Ground state of a quantum graph with one independent loop and seven Dirichlet ends

The wires are AB, AC, CD, DE, EF, EG, FH, GK, HI, IJ, IK, AO, CO, DO, FO, GO, HO, KO of length 1. On each, the Hamiltonian is −d²/dx². At an end marked O, ψ = 0. At the vertices A to K, ψ is continuous and its outgoing slopes add up to zero. Bound the lowest level λ₁.

Bounds are rounded outwards (lower ones down, upper ones up), and the tabulated energies are rounded up. Gaps come from the printed bounds.

The total length is 18, and cutting AB or IJ would isolate a part from O, so rearrangement onto an interval with one free end gives λ₁ ≥ π²/1296 ≥ 0.00761.

The torsion function w solves −w″ = 1. Its vertex values, named after the vertices, obey Σ(own − neighbour's)/ℓ = Σℓ/2, summed over a vertex's wires, of lengths ℓ:

6A − 2B − 2C = 3
−2A + 2B = 1
−2A + 6C − 2D = 3
−2C + 6D − 2E = 3
−2D + 6E − 2F − 2G = 3
−2E + 6F − 2H = 3
−2E + 6G − 2K = 3
−2F + 6H − 2I = 3
−2H + 6I − 2J − 2K = 3
−2I + 2J = 1
−2G − 2I + 6K = 3

So (A, B, C, D, E, F, G, H, I, J, K) = (223, 282, 210, 230, 303, 251, 251, 273, 391, 450, 273)/118.

wire | ℓ | w, with x from the first end | maximum | ∫w | ∫w²
AB | 1 | 223/118 + x − x²/2 | 2.390 at B | 2.2232 | 4.9647
AC | 1 | 223/118 + 23x/59 − x²/2 | 1.966 at x = 23/59 | 1.9181 | 3.6814
CD | 1 | 105/59 + 79x/118 − x²/2 | 2.004 at x = 79/118 | 1.9477 | 3.7975
DE | 1 | 115/59 + 66x/59 − x²/2 | 2.568 at E | 2.3418 | 5.5173
EF | 1 | 303/118 + 7x/118 − x²/2 | 2.570 at x = 7/118 | 2.4308 | 5.9263
EG | 1 | 303/118 + 7x/118 − x²/2 | 2.570 at x = 7/118 | 2.4308 | 5.9263
FH | 1 | 251/118 + 81x/118 − x²/2 | 2.363 at x = 81/118 | 2.3037 | 5.3112
GK | 1 | 251/118 + 81x/118 − x²/2 | 2.363 at x = 81/118 | 2.3037 | 5.3112
HI | 1 | 273/118 + 3x/2 − x²/2 | 3.314 at I | 2.8969 | 8.4767
IJ | 1 | 391/118 + x − x²/2 | 3.8136 at J | 3.6469 | 13.3220
IK | 1 | 391/118 − x/2 − x²/2 | 3.314 at I | 2.8969 | 8.4767
AO | 1 | 223/118 − 82x/59 − x²/2 | 1.890 at A | 1.0282 | 1.3563
CO | 1 | 105/59 − 151x/118 − x²/2 | 1.780 at C | 0.9732 | 1.2124
DO | 1 | 115/59 − 171x/118 − x²/2 | 1.949 at D | 1.0579 | 1.4372
FO | 1 | 251/118 − 96x/59 − x²/2 | 2.127 at F | 1.1469 | 1.6938
GO | 1 | 251/118 − 96x/59 − x²/2 | 2.127 at G | 1.1469 | 1.6938
HO | 1 | 273/118 − 107x/59 − x²/2 | 2.314 at H | 1.2401 | 1.9853
KO | 1 | 273/118 − 107x/59 − x²/2 | 2.314 at K | 1.2401 | 1.9853

For a positive function, the least value of −w″/w is a lower bound (Barta), so λ₁ ≥ 1/max w ≥ 0.2622. As a trial state, w gives λ₁ ≤ ∫w/∫w² ≈ 35.174/82.075, at most 0.4286.

Grounding one more vertex (ψ = 0 there) gives a lowest level of at most λ₂. The new torsion function peaks at 3.788 for A, 3.801 for B, 15/4 for C, 40/11 for D, 33/10 for E, 3.169 for F, 3.169 for G, 87/37 for H, 2.356 for I, 102/43 for J and 87/37 for K. With H grounded it has A = 137/74, B = 87/37, C = 63/37, D = 65/37, E = 153/74, F = 44/37, G = 65/37, I = 137/74, J = 87/37, K = 63/37 and peaks at B and at J, so Barta gives λ₂ ≥ 0.425.

With more digits, the energy of w is 35.1737/82.0755 ≈ 0.428553, and its variance is 18/82.0755 − 0.428553² ≈ 0.03565. Temple's inequality needs λ₂ above that energy, so 0.425 is of no use with w. Each further step solves −v″ = w and replaces w by v. The table gives its energy and variance, and Temple's bound both with λ₂ ≥ 0.425 and with λ₂ ≥ 0.62, which an exact count of levels proves.

step | upper | variance | lower, with 0.425 | with 0.62 | smaller gap/upper | time so far
1 | 0.4286 | 0.03565 | no bound | 0.2423 | 43% | <1 ms
2 | 0.4084 | 0.00280 | 0.2397 | 0.3951 | 3.3% | 3 ms
3 | 0.40146 | 0.0010795 | 0.3556 | 0.3965 | 1.2% | 5 ms
4 | 0.39865 | 0.000435 | 0.3821 | 0.3966 | 0.51% | 7 ms

With the bound on λ₂ at 1.56 times the last energy, this converges slowly. On a wire of length ℓ, a solution of energy k² is fixed by its end values, which allows an exact count. The number of levels below k² is Σ⌊kℓ/π⌋ plus the number of negative Gaussian pivots of the vertex matrix with diagonal Σ cot kℓ and off-diagonals −1/sin kℓ.

Here every kℓ is below π, so only the pivots count.

k | pivots, A to K | count
0.6298 | 4.12, 0.672, 2.69, 3.04, 3.17, 3.21, 2.95, 3.14, 3.20, 0.471, 0.0014 | 0
0.6299 | 4.12, 0.672, 2.68, 3.04, 3.17, 3.21, 2.95, 3.14, 3.20, 0.470, −0.0011 | 1

The count alone gives 0.39664 ≤ λ₁ ≤ 0.39678.